Nine spin-polarized electrons on Haldane's sphere at 2l = 16 with V₁ repulsion

N = 9 spin-polarized electrons share the 17 orbitals of one Landau level on a sphere, a finite shell with l = 8. That is the value 2l = 2 N − 2 of the composite-fermion liquid ν = 1/2 state. With n_m the number of pairs of angular momentum 2l − m (m odd), and Haldane's pseudopotentials V_m as coefficients,
H = n₁.
Bound the ground-state energy E.

Bounds are rounded outwards (lower ones down, upper ones up), and the certificate's constant down. Gaps come from the printed numbers.

The 8 numbers n_m ≥ 0 sum to 36. Spread evenly over the pair states they give 8.21, the mean energy of all 24,310 states. The occupations 10001111100001110 of the L_z orbitals give E ≤ 5.66. An unrestricted determinant (0.1 s) gives E ≤ 5.34. The best vector in 910 occupation states (50 ms) gives E ≤ 3.83. Gaps to the best upper bound are given as shares of the 4.38 gained below that mean.

Minimizing ⟨H⟩ over mean n_m, under conditions that every state obeys, bounds E from below. The rank-k density multipole has the square G_k = 9 + 2 Σ R_k(m) n_m ≥ 0, where the 6j symbol in R_k(m) = 17(−1)^m{8 8 16−m; 8 8 k} makes it a polynomial in x = (16 − m)(17 − m)/144 − 1: R₁ = x, R₂ = (144 x² + x − 48)/95. The eight holes form h_m = n_m − (1/17) w_m ≥ 0 pairs in a channel of w_m states, so n₁ ≥ 31/17, n₃ ≥ 27/17, n₅ ≥ 23/17 and so on.
The G_k with k ≤ 2 leave the bound at the trivial 0.
With G₁, …, G₃ alone, the minimum 1.07 has n₁ ≈ 1.07, n₃ ≈ 19.67, n₉ ≈ 9.27 and n₁₁ ≈ 5.99, where R₃ ≈ −0.246, −0.373, 0.360, −0.039 and G₁ = G₂ = G₃ = 0. Dually, with rounded multipliers, every V_m ≥ 0.3325 + 0.9330 R₁ + 0.9767 R₂ + 0.5127 R₃, and Σ R_k n_m ≥ −4.5, so E ≥ 36·0.3325 − 4.5·2.4224 ≥ 1.06.
With G₁, …, G₈ alone, the minimum 1.30 has n₁ ≈ 1.305, n₃ ≈ 18.71, n₅ ≈ 1.04, n₇ ≈ 0.616, n₉ ≈ 7.47 and n₁₁ ≈ 6.85, where R₈ ≈ −0.095, −0.354, 0.319, −0.291, 0.156, 0.136 and G₁ = G₂ = G₃ = G₇ = G₈ = 0. Dually, again with rounded multipliers, every V_m ≥ 0.3839 + 0.9913 R₁ + 0.8598 R₂ + 0.5894 R₃ + 0.1786 R₇ + 0.1630 R₈, so E ≥ 36·0.3839 − 4.5·2.7821 ≥ 1.30.
With G₁, …, G₁₀ alone, the minimum 2.13 has n₁ ≈ 2.135, n₃ ≈ 15.46, n₅ ≈ 4.34, n₇ ≈ 2.05, n₉ ≈ 5.17, n₁₁ ≈ 4.53 and n₁₃ ≈ 2.32, where R₁₀ ≈ −0.012, −0.202, −0.252, 0.304, −0.318, 0.331, −0.316 and G₁ = G₂ = G₃ = G₈ = G₉ = G₁₀ = 0.
Each row gives the bound, and the multipole that its minimum violates most, both from unrounded n_m.
conditions | E ≥ | gap | worst multipole | time
G_k, k ≤ 2 | 0.00 | 87% | G₃ = −16 | <1 ms
G_k, k ≤ 3 | 1.07 | 63% | G₉ = −4.6 | <1 ms
G_k, k ≤ 4 | 1.07 | 63% | G₉ = −4.6 | <1 ms
G_k, k ≤ 5 | 1.07 | 63% | G₉ = −4.6 | 1 ms
G_k, k ≤ 6 | 1.07 | 63% | G₉ = −4.6 | 1 ms
G_k, k ≤ 8 | 1.30 | 58% | G₉ = −5.2 | 2 ms
G_k, k ≤ 10 | 2.13 | 39% | all ≥ 0 | 2 ms
all G_k, holes | 2.14 | 39% | all ≥ 0 | 4 ms

A rounded certificate for the full linear program subtracts
0.434 G₁ + 0.358 G₂ + 0.14 G₃ + 0.066 G₈ + 0.191 G₉ + 0.153 G₁₀ + 0.037 h₁₅
from H, leaving the constant −12.0715 and pair energies ≥ 0.3943. So E ≥ 36·0.3943 − 12.0715 ≥ 2.12. The best trial state's excess of 1.71 over that sits, by unrounded values, in G₂ (26%), G₃ (23%), G₁₀ (21%), G₉ (18%) and G₈ (11%), with the other 1% in smaller terms. The unrounded certificate, which isn't printed, proves the stronger 2.14.

For cubic O, O†O + OO† has no three-body part, so it constrains the n_m too. Its positivity for O = a†a†a† (T1: 19 blocks up to 3×3, 40 ms) gives 3.05 (gap 18%). Adding O = a†a†a (T2: 23 blocks up to 8×8, 0.1 s) gives 3.66 (gap 3.9%). In all, 3.66 ≤ E ≤ 3.83, with the lower bound from the run with T2, whose own certificate isn't printed.

The mean n_m at each optimum, and the structure factor from all the unrounded n_m (uncertified):
m | x | spread evenly | linear program | + T1, T2 | best trial
1 | 0.67 | 8.21 | 2.14 | 3.66 | 3.82
3 | 0.26 | 7.15 | 15.47 | 12.21 | 11.81
5 | −0.08 | 6.09 | 4.20 | 5.51 | 5.59
7 | −0.38 | 5.03 | 2.22 | 3.16 | 3.53
9 | −0.61 | 3.97 | 5.33 | 4.71 | 4.66
11 | −0.79 | 2.91 | 4.22 | 4.57 | 4.26
13 | −0.92 | 1.85 | 2.24 | 1.90 | 1.91
15 | −0.99 | 0.79 | 0.18 | 0.28 | 0.41
G_k/9 for k = 1, …, 12, linear program: 0, 0, 0, 0.86, 2.33, 1.17, 0.41, 0, 0, 0, 0.43, 0.78.
+ T1, T2: 0.00, 0.13, 0.28, 0.77, 1.80, 0.83, 0.52, 0.29, 0.14, 0.23, 0.39, 0.60.
Best trial: 0.00, 0.14, 0.31, 0.80, 1.67, 0.86, 0.52, 0.30, 0.18, 0.26, 0.40, 0.58.

With the same H and other fluxes:
2l | E ≥ | E ≤
14 | 5.47 | 6.01
15 | 4.53 | 5.05
16 | 3.66 | 3.83
17 | 2.86 | 3.33
The cusp E(15) + E(17) − 2E(16) lies between −0.27 and 1.06, which leaves its sign open.